An off-centre donor in a flat parabolic dot and a perpendicular magnetic field

The confinement has ω_x = 0.5 and ω_y = 0.5, and B = 1 lies along z. In effective atomic units and without spin, H = ½(p + A)² + 0.125(x − 2)² + 0.125y² − 1/r, with A = (−½y, ½x). Enclose E, the lowest level, in the 2D continuum.

Bounds, including intermediate ones, are rounded outwards (lower ones down, upper ones up), and each ε up to which W ≥ 0 is proved is rounded down. Gaps and percentages come from the printed numbers.

Expanded, H = H₀ − 1/r with H₀ = ½p² + 0.25r² − ½x + ½L_z + 0.5. Its normal modes have Ω⁴ − 1.5Ω² + 0.0625 = 0, or Ω = 0.2071 and 1.207. So its spectrum starts at E₀ ≈ 0.7071.

By the diamagnetic inequality, 0.49(p + A)² − 1/r ≥ −2/0.98. The rest of H is at least 0.071, so E ≥ −1.970. Giving 0.195p² to the attraction puts its level n = 1/2 at −2/0.39. Then H₀ − 0.195p² has Ω⁴ − 1.11Ω² + 0.003025 = 0, or Ω = 0.05227 and 1.052; and a classical minimum of −39/44, so it's at least −0.335. Together, E ≥ −5.464. From above, the trial function e^(−λr) with n, m = 1/2, 0 has ⟨H⟩ = 0.5λ² − 2λ + 0.5 + 0.375/λ², and λ = 2.1 gives E ≤ −1.409.

To prove E ≥ ε, show that H − ε has no negative eigenvalue. For a share t of the kinetic energy, write H − ε = [t(p² + λ²)/2 − 1/r] + W. The bracket is diagonal in the Sturmians, which are Coulomb functions with the common exponent λ and ⟨1/r⟩ = 1. Its entries are tλn − 1, with n = radial nodes + |m| + ½, so only the first few are negative. If W ≥ 0, then W ≥ WP(PWP)⁻¹PW for any projector P (Aronszajn), and with P on a few Sturmians that leaves a finite matrix. For one function φ, with w = ⟨s, Wφ⟩ on each Sturmian s, the determinant changes sign, so that one negative eigenvalue is lifted, if ⟨φ, Wφ⟩ + Σw²/(tλn − 1) < 0. Sturmians left out of a table have w = 0.

Take t = 0.4, λ = 2.2 and ε = −1.522. Then H₀ − 0.2p² has Ω⁴ − 1.1Ω² + 0.0025 = 0, or Ω = 0.0477226 and 1.04772; and a classical minimum of −1, so it's at least −0.45228. That is at least ε + tλ²/2 = −0.554, so W ≥ 0. For the single Sturmian φ with n, m = 1/2, 0, which L_z annihilates,
  Wφ = [0.66/r − 0.398 + 0.25r² − ½x]φ.
The table has each operator's element between s and φ at λ = 1. By scaling, w is their sum with the weights −0.398/2.2 ≈ −0.180909, 0.25/2.2³ ≈ 0.0234786 and −0.5/2.2² ≈ −0.103306, plus 0.66 for s = φ.
s (n, m) | overlap | r² | x | w | tλn − 1 | w²/(tλn − 1)
1/2, 0 | 1/2 | 3/4 | 0 | 0.58715 | −0.56 | −0.61562
3/2, 0 | −1/2 | −9/4 | 0 | 0.037628 | 0.32 | 0.00442
3/2, 1 | 0 | 0 | 3√2/8 | −0.054786 | 0.32 | 0.0093797
3/2, −1 | 0 | 0 | 3√2/8 | −0.054786 | 0.32 | 0.0093797
5/2, 0 | 0 | 9/4 | 0 | 0.052827 | 1.2 | 0.00233
5/2, 1 | 0 | 0 | −√6/8 | 0.031631 | 1.2 | 8.34e-4
5/2, −1 | 0 | 0 | −√6/8 | 0.031631 | 1.2 | 8.34e-4
7/2, 0 | 0 | −3/4 | 0 | −0.017609 | 2.08 | 1.49e-4
The last column and ⟨φ, Wφ⟩ = 0.58715 add up to −0.0011 < 0. That lifts the bracket's only negative entry, so E ≥ −1.522.

A mixture φ = Σ c·s does better, at t = 0.33, λ = 3 and ε = −1.48. Then H₀ − 0.165p² has Ω⁴ − 1.17Ω² + 0.007225 = 0, or Ω = 0.07879185 and 1.078792; and a classical minimum of −33/68, so it's at least 0.093497. That covers ε + tλ²/2 = 0.005. With ⟨X⟩ for ⟨s, Xφ⟩ at λ = 3,
  w = ⟨s, Wφ⟩ = 2.01·n·c − 2.52⟨1⟩ + 0.25⟨r²⟩ − 0.5⟨x⟩, as L_z annihilates φ.
s (n, m) | c | ⟨1⟩ | ⟨r²⟩ | ⟨x⟩ | w | tλn − 1 | w²/(tλn − 1)
1/2, 0 | 6 | 1.16667 | 0.250000 | 0 | 3.1525 | −0.505 | −19.680
3/2, 0 | −1 | −1.5000 | −0.86111 | 0 | 0.54972 | 0.485 | 0.62308
3/2, 1 | 0 | 0 | 0 | 0.53033 | −0.26517 | 0.485 | 0.145
3/2, −1 | 0 | 0 | 0 | 0.53033 | −0.26517 | 0.485 | 0.145
5/2, 0 | 0 | 0.33333 | 1.0833 | 0 | −0.56917 | 1.475 | 0.21963
5/2, 1 | 0 | 0 | 0 | −0.44227 | 0.22114 | 1.475 | 0.0332
5/2, −1 | 0 | 0 | 0 | −0.44227 | 0.22114 | 1.475 | 0.0332
7/2, 0 | 0 | 0 | −0.58333 | 0 | −0.14583 | 2.465 | 0.00863
7/2, 1 | 0 | 0 | 0 | 0.096225 | −0.048113 | 2.465 | 9.39e-4
7/2, −1 | 0 | 0 | 0 | 0.096225 | −0.048113 | 2.465 | 9.39e-4
9/2, 0 | 0 | 0 | 0.11111 | 0 | 0.027778 | 3.455 | 2.23e-4
Here Σ cw = 18.37 and the last column sums to −18.47. Their total is negative, so E ≥ −1.48.

Now P takes all Sturmians with n ≤ N. The upper bound is Rayleigh–Ritz's in the same shells, with its own λ, and both are checked in interval arithmetic.
N | functions | λ | t | lower | upper | gap/binding | seconds, given λ
1/2 | 1 | 2.2 | 0.4 | −1.519 | −1.409 | 0.051 | 0.03
3/2 | 4 | 1.8 | 0.41 | −1.4340 | −1.42802 | 0.0028 | 0.02
5/2 | 9 | 2.5 | 0.38 | −1.42973 | −1.42867 | 5.0e-4 | 0.02
9/2 | 25 | 2.5 | 0.38 | −1.4290258 | −1.4290129 | 6.0e-6 | 0.02
13/2 | 49 | 3 | 0.33 | −1.42901713 | −1.42901677 | 1.7e-7 | 0.03
With E₀ ≈ 0.707106781, the binding energy obeys 2.13612355 ≤ E₀ − E ≤ 2.13612392, and relative gaps use its lower end. The earlier lower bounds fall short of the best upper one by 25% (diamagnetic inequality), 189% (shared kinetic energy), 4.4% (one-function projection) and 2.4% (mixture). For a host like InP (mass 0.08, permittivity 12.5) the energy unit is 13.9 meV, so this level lies about 29.7 meV below E₀ at 9.63 T.

Perturbation theory from −2 adds 0.59375 at first order, and −0.009705 (|m| = 0) and −21/1024 (|m| = 1) at second order. Its total, −1.43646, is below the best lower bound by 0.35% of the binding energy.

At N = 5/2 and λ = 2.5, a small t leaves more Sturmians with tλn < 1, and a large t makes W ≥ 0 fail sooner:
t | 1/(tλ) | W ≥ 0 is proved up to ε = | lower
0.04 | 10.0 | 0.546 | none found
0.1 | 4.00 | 0.295 | none found
0.2 | 2.00 | −0.160 | −1.4319
0.38 | 1.05 | −1.423 | −1.42973
0.43 | 0.930 | −2.346 | −2.346

The best Ritz function's moments (uncertified), with the first trial's in brackets, are ⟨1/r⟩ ≈ 4.10 (4.20), ⟨x²⟩ ≈ 0.176 (0.170), ⟨y²⟩ ≈ 0.165 (0.170), ⟨x⟩ ≈ 0.0641 (0) and ⟨L_z⟩ ≈ −0.00266 (0). The weights of abs(m) = 0, 1 and 2 are 0.9933, 0.0066 and 7.9e-5.

Varying the offset, which leaves E₀ the same:
offset | binding at least | at most
0.2 | 2.6156 | 2.6157
1.2 | 2.4460 | 2.4461
2 | 2.1361 | 2.1362
2.6 | 1.8024 | 1.8025

The lowest level of H + gx is concave in g, and its slope is the mean ⟨x⟩. So the chords between lower bounds at ±g and E ≤ −1.42901677 enclose that mean.
g | lower at g | lower at −g | mean ≥ | ≤
0.1 | −1.42330413 | −1.43616316 | 0.057 | 0.072
0.01 | −1.42838304 | −1.42966554 | 0.0633 | 0.0649
0.002 | −1.42888917 | −1.42914566 | 0.06380 | 0.06445